Sum-rule bounds on the π polarizability of ClCHCHCHCHCHCH₂

C₆H₇Cl is the planar all-trans zigzag Cl–CH–CH–CH–CH–CH–CH₂, numbered 1 to 7 in that order. Its chain bonds lie in the yz plane at ±30° to +y, with the even atoms towards +z, and all its angles are 120°. It has Cl1–C2 = 1.73, C2–C3 = 1.35, C3–C4 = 1.45, C4–C5 = 1.36, C5–C6 = 1.46, C6–C7 = 1.35 and C–H = 1.09 Å. Ĥ is the Coulomb Hamiltonian of 8 π electrons (52 more are frozen) in 7 orbitals: π₁² π₂² π₃² π₄² of Hartree–Fock (RHF) in cc-pVDZ, and the 3 virtual π combinations closest to the STO-3G space. Its rounded integrals define a finite-basis problem, not the continuum one. Energies are in Eh, with totals counted from E(RHF) = −690.745 Eh. The Fock levels are π₁ −0.514 (53% on Cl1), π₂ −0.462 (26% on C5), π₃ −0.389, π₄ −0.291 (20% each on C2 and C7), π₅ 0.164 (22% each on C2 and C5), π₆ 0.299 and π₇ 0.398. Percentages are uncertified weights of orbitals on atoms and, below, of vectors in excitations i → a of the RHF determinant (only the largest are listed).

ψ is the lowest of 490 ¹A′ states (in Cs). An excited state n, at ω above it, has strength s = |⟨n|Y|ψ⟩|², where Y sums the electrons' coordinates. Bound α_yy = 2Σs/ω, and likewise α_zz, in atomic units, from the sums m_k = Σsωᵏ, which are expectation values in ψ, and a sharp floor under ω. Bounds are rounded outwards. Widths are taken from the printed bounds; other table entries, intermediate steps and diagnostics use unrounded values.

Y takes ψ into 489 excited ¹A′ states, as 85% π₄ → π₅ and 7.1% π₃ → π₆. The lowest (26% π₄² → π₅²) has ω ≥ Δ = 0.286. Both ψ and Δ come from an untimed diagonalization, and are then verified. The sums are m₀ = 8.02104, m₁ = 2.83708, m₂ = 1.02622 and m₃ = 0.387230. Putting every ω at Δ gives Unsöld's α_yy ≤ 2m₀/Δ = 16.042/0.286 ≈ 56.1. The mean is a₁ = m₁/m₀ = 0.35370, so by convexity α_yy ≥ 16.042/0.35370 ≈ 45.3. With the variance b₁² = m₂/m₀ − a₁² ≈ 0.00283, the worst case is a 2×2 matrix with elements a₁, b₁ and a* that has one level at Δ. That needs a* = 0.286 + 0.00283/(0.35370 − 0.286) ≈ 0.328, so α_yy ≤ 16.042/(0.35370 − 0.00283/0.3279) ≈ 46.5. From m₃ the true element is a₂ ≈ 0.7130, and 16.042/(0.35370 − 0.00283/0.7130) ≈ 45.86 is a lower bound again. In general the sums through m_2k fix k Lanczos steps, and α_yy = 2m₀/(a₁ − b₁²/(a₂ − b₂²/…)). As the derivatives of 1/ω alternate in sign, this is too low when cut off after a_k (Gauss), and too high when closed by the a* that puts a pole at Δ (Radau):
k | a_k | b_k | a* | α_yy ≥ | ≤ | width/middle
1 | 0.3537 | 0.05324 | 0.3279 | 45.3 | 46.5 | 2.6%
2 | 0.7130 | 0.2660 | 0.4698 | 45.86 | 46.02 | 0.35%
3 | 1.102 | 0.3369 | 0.4656 | 45.921 | 45.939 | 0.039%
4 | 1.222 | 0.3958 | 0.4931 | 45.9268 | 45.9291 | 0.0050%

The 4 steps take 1 ms. At k = 2, Gauss puts the rounded strengths 7.856 at 0.346 and 0.165 at 0.721, and Radau 1.335 at 0.286, 6.629 at 0.363 and 0.056 at 0.888. The uncertified spectrum's main lines are 0.0889 at 0.329 (22% π₂ → π₅), 7.50 at 0.343 (92% π₄ → π₅) and 0.173 at 0.527 (70% π₃ → π₆). Radau's pole at Δ gives 20% of its bound, but the real level only 0.00010% of α_yy. The upper side has 59% of the unrounded slack. The oscillator strengths sum to 2m₁ = 5.67, against 8 active electrons.

Z takes ψ into 489 excited ¹A′ states, as 27% π₂ → π₇, 22% π₃ → π₆ and 15% π₄ → π₅. The lowest (26% π₄² → π₅²) has ω ≥ Δ = 0.286. Here m₀ = 1.719, so α_zz ≤ 3.438/0.286 ≈ 12.1, and then:
k | a_k | b_k | a* | α_zz ≥ | ≤ | width/middle
1 | 0.5463 | 0.1189 | 0.3403 | 6.29 | 6.82 | 8.1%
2 | 0.5326 | 0.2209 | 0.5398 | 6.614 | 6.685 | 1.1%
3 | 1.024 | 0.3969 | 0.6111 | 6.648 | 6.662 | 0.21%

By each table's last row, the difference α_yy − α_zz lies in [39.2648, 39.2811], and its sign is settled at k = 1. At a frequency ν < 0.286, 2/ω becomes 1/(ω − ν) + 1/(ω + ν). At k = 4, the ν² coefficient of α_yy lies in [383.69, 384.01], and α_yy(ν) in:
ν | k = 1 | k = 2 | k = 4
0.086 | [48.2, 49.9] | [48.86, 49.12] | [48.9539, 48.9593]
0.17 | [58.9, 63.9] | [60.3, 61.4] | [60.605, 60.644]
0.26 | [98.6, 167.7] | [104, 130] | [106.7, 108.5]

Changing C5–C6 from 1.46 Å, with new orbitals:
C5–C6 | Δ | m₀ | a₁ | b₁ | α_yy at k = 1 | at k = 4
1.30 Å | 0.263 | 8.748 | 0.3365 | 0.0507 | [51.9, 53.4] | [52.5884, 52.5912]
1.60 Å | 0.304 | 7.497 | 0.3683 | 0.0544 | [40.70, 41.67] | [41.2429, 41.2448]
1.80 Å | 0.318 | 6.969 | 0.3846 | 0.0545 | [36.24, 37.04] | [36.7274, 36.7290]

So α_yy falls at each step from 1.30 Å to 1.80 Å.